Concavity in a coupling for Rydberg atoms with blockade on a wheel with eight spokes

The bonds ⟨ij⟩ are 1–2, 1–8, 1–9, 2–3, 2–9, 3–4, 3–9, 4–5, 4–9, 5–6, 5–9, 6–7, 6–9, 7–8, 7–9, 8–9. Each atom is 0 or 1 (excited, at energy δ), and bonded atoms are never both excited. Each allowed flip has amplitude −g. Bound the lowest eigenvalue E(δ) over the whole range given, and at its midpoint the ground-state mean O of dH/dδ, which is the number of excited sites.
  (a) g = 1; 0 ≤ δ ≤ 2
  (b) g = 2; −5 ≤ δ ≤ −1
  (c) g = 3; −5 ≤ δ ≤ −1

Bounds are rounded outwards (lower ones down, upper ones up). Percentages come from the rounded numbers as printed.

(a) No off-diagonal element is positive, so by Perron–Frobenius some ground state is nonnegative and has every symmetry. Up to the site permutations (1 2 3 4 5 6 7 8) and (1 3)(4 8)(5 7), the amplitudes (with their weights) are ψ₁ on 000000000 (1), ψ₂ on 100000000 (8), ψ₃ on 000000001 (1), ψ₄ on 101000000 (8), ψ₅ on 100100000 (8), ψ₆ on 100010000 (4), ψ₇ on 101010000 (8), ψ₈ on 101001000 (8), ψ₉ on 101010100 (2). The weight w counts the configurations that share an amplitude. H is symmetric for the squared norm Σ wψ², and ⟨H⟩ = Σ wψ(Hψ)/Σ wψ². On the amplitudes, H acts as
  (Hψ)₁ = −8ψ₂ − ψ₃
  (Hψ)₂ = −ψ₁ + δψ₂ − 2ψ₄ − 2ψ₅ − ψ₆
  (Hψ)₃ = −ψ₁ + δψ₃
  (Hψ)₄ = −2ψ₂ + 2δψ₄ − 2ψ₇ − ψ₈
  (Hψ)₅ = −2ψ₂ + 2δψ₅ − 2ψ₈
  (Hψ)₆ = −2ψ₂ + 2δψ₆ − 2ψ₇
  (Hψ)₇ = −2ψ₄ − ψ₆ + 3δψ₇ − ψ₉
  (Hψ)₈ = −ψ₄ − 2ψ₅ + 3δψ₈
  (Hψ)₉ = −4ψ₇ + 4δψ₉

For any positive ψ, the lowest level is a weighted average of the entry-by-entry ratios Hψ/ψ, as the overlap of ψ with that nonnegative ground state shows. So the least ratio is a lower bound (Barta). Barta's bound at the two ends:
  at δ = 0, ψ = (45, 26, 10, 18, 15, 16, 13, 10, 11) gives Hψ = (−218, −127, −45, −88, −72, −78, −63, −48, −52) and E ≥ −44/9 ≥ −4.89
  at δ = 2, ψ = (43, 14, 9, 5, 5, 5, 2, 2, 1) gives Hψ = (−121, −40, −25, −14, −12, −12, −4, −3, 0) and E ≥ −20/7 ≥ −2.86
A minimum of linear functions is concave, so in between E lies above the chord through these bounds: E ≥ −4.89 + 1.015δ.

The trial state (12, 5, 3, 2, 2, 2, 1, 1, 1) gives
  E ≤ [−516 − 880 − 36 − 208 − 192 − 96 − 56 − 48 − 8 + (200 + 9 + 64 + 64 + 32 + 24 + 24 + 8)δ]/(144 + 200 + 9 + 32 + 32 + 16 + 8 + 8 + 2) = (−2040 + 425δ)/451,
so −3.875 ≤ E(1) ≤ −3.58. The midpoint's ground state is a trial state at both ends, so E(midpoint ± s) ≤ E(midpoint) ± sO. Thus (−2.86 + 3.58) ≤ O ≤ (−3.58 + 4.89), or 0.720 ≤ O ≤ 1.310. Numerically (uncertified) E(1) ≈ −3.605 and O ≈ 1.002, so the range is 59% of |O|.

(b) Now
  (Hψ)₁ = −16ψ₂ − 2ψ₃
  (Hψ)₂ = −2ψ₁ + δψ₂ − 4ψ₄ − 4ψ₅ − 2ψ₆
  (Hψ)₃ = −2ψ₁ + δψ₃
  (Hψ)₄ = −4ψ₂ + 2δψ₄ − 4ψ₇ − 2ψ₈
  (Hψ)₅ = −4ψ₂ + 2δψ₅ − 4ψ₈
  (Hψ)₆ = −4ψ₂ + 2δψ₆ − 4ψ₇
  (Hψ)₇ = −4ψ₄ − 2ψ₆ + 3δψ₇ − 2ψ₉
  (Hψ)₈ = −2ψ₄ − 4ψ₅ + 3δψ₈
  (Hψ)₉ = −8ψ₇ + 4δψ₉

Barta's bound at the two ends:
  at δ = −5, ψ = (4, 5, 1, 9, 3, 9, 22, 4, 60) gives Hψ = (−82, −99, −13, −206, −66, −198, −504, −90, −1376) and E ≥ −344/15 ≥ −22.94
  at δ = −1, ψ = (54, 37, 11, 32, 24, 28, 29, 19, 31) gives Hψ = (−614, −425, −119, −366, −272, −320, −333, −217, −356) and E ≥ −425/37 ≥ −11.49
The chord gives E ≥ −8.6275 + 2.8625δ.

The trial state (3, 3, 0, 4, 2, 4, 7, 2, 13) gives
  E ≤ [−144 − 912 − 1408 − 320 − 640 − 2800 − 256 − 1456 + (72 + 256 + 64 + 128 + 1176 + 96 + 1352)δ]/(9 + 72 + 128 + 32 + 64 + 392 + 32 + 338) = (−7936 + 3144δ)/1067,
so −17.215 ≤ E(−3) ≤ −16.27. The ends then give (−11.49 + 16.27)/2 ≤ O ≤ (−16.27 + 22.94)/2, or 2.390 ≤ O ≤ 3.335. Numerically E(−3) ≈ −16.291 and O ≈ 2.942, so the range is 32% of |O|.

(c) Now
  (Hψ)₁ = −24ψ₂ − 3ψ₃
  (Hψ)₂ = −3ψ₁ + δψ₂ − 6ψ₄ − 6ψ₅ − 3ψ₆
  (Hψ)₃ = −3ψ₁ + δψ₃
  (Hψ)₄ = −6ψ₂ + 2δψ₄ − 6ψ₇ − 3ψ₈
  (Hψ)₅ = −6ψ₂ + 2δψ₅ − 6ψ₈
  (Hψ)₆ = −6ψ₂ + 2δψ₆ − 6ψ₇
  (Hψ)₇ = −6ψ₄ − 3ψ₆ + 3δψ₇ − 3ψ₉
  (Hψ)₈ = −3ψ₄ − 6ψ₅ + 3δψ₈
  (Hψ)₉ = −12ψ₇ + 4δψ₉

Barta's bound at the two ends:
  at δ = −5, ψ = (7, 7, 1, 11, 5, 10, 19, 6, 38) gives Hψ = (−171, −182, −26, −284, −128, −256, −495, −153, −988) and E ≥ −495/19 ≥ −26.06
  at δ = −1, ψ = (40, 26, 8, 21, 16, 19, 18, 12, 18) gives Hψ = (−648, −425, −128, −342, −260, −302, −291, −195, −288) and E ≥ −425/26 ≥ −16.35
The chord gives E ≥ −13.9225 + 2.4275δ.

The trial state (9, 7, 2, 8, 5, 7, 10, 5, 14) gives
  E ≤ [−1566 − 7056 − 54 − 7488 − 2880 − 2856 − 8880 − 2160 − 3360 + (392 + 4 + 1024 + 400 + 392 + 2400 + 600 + 1568)δ]/(81 + 392 + 4 + 512 + 200 + 196 + 800 + 200 + 392) = (−36300 + 6780δ)/2777,
so −21.205 ≤ E(−3) ≤ −20.39. The ends then give (−16.35 + 20.39)/2 ≤ O ≤ (−20.39 + 26.06)/2, or 2.020 ≤ O ≤ 2.835. Numerically E(−3) ≈ −20.406 and O ≈ 2.419, so the range is 34% of |O|.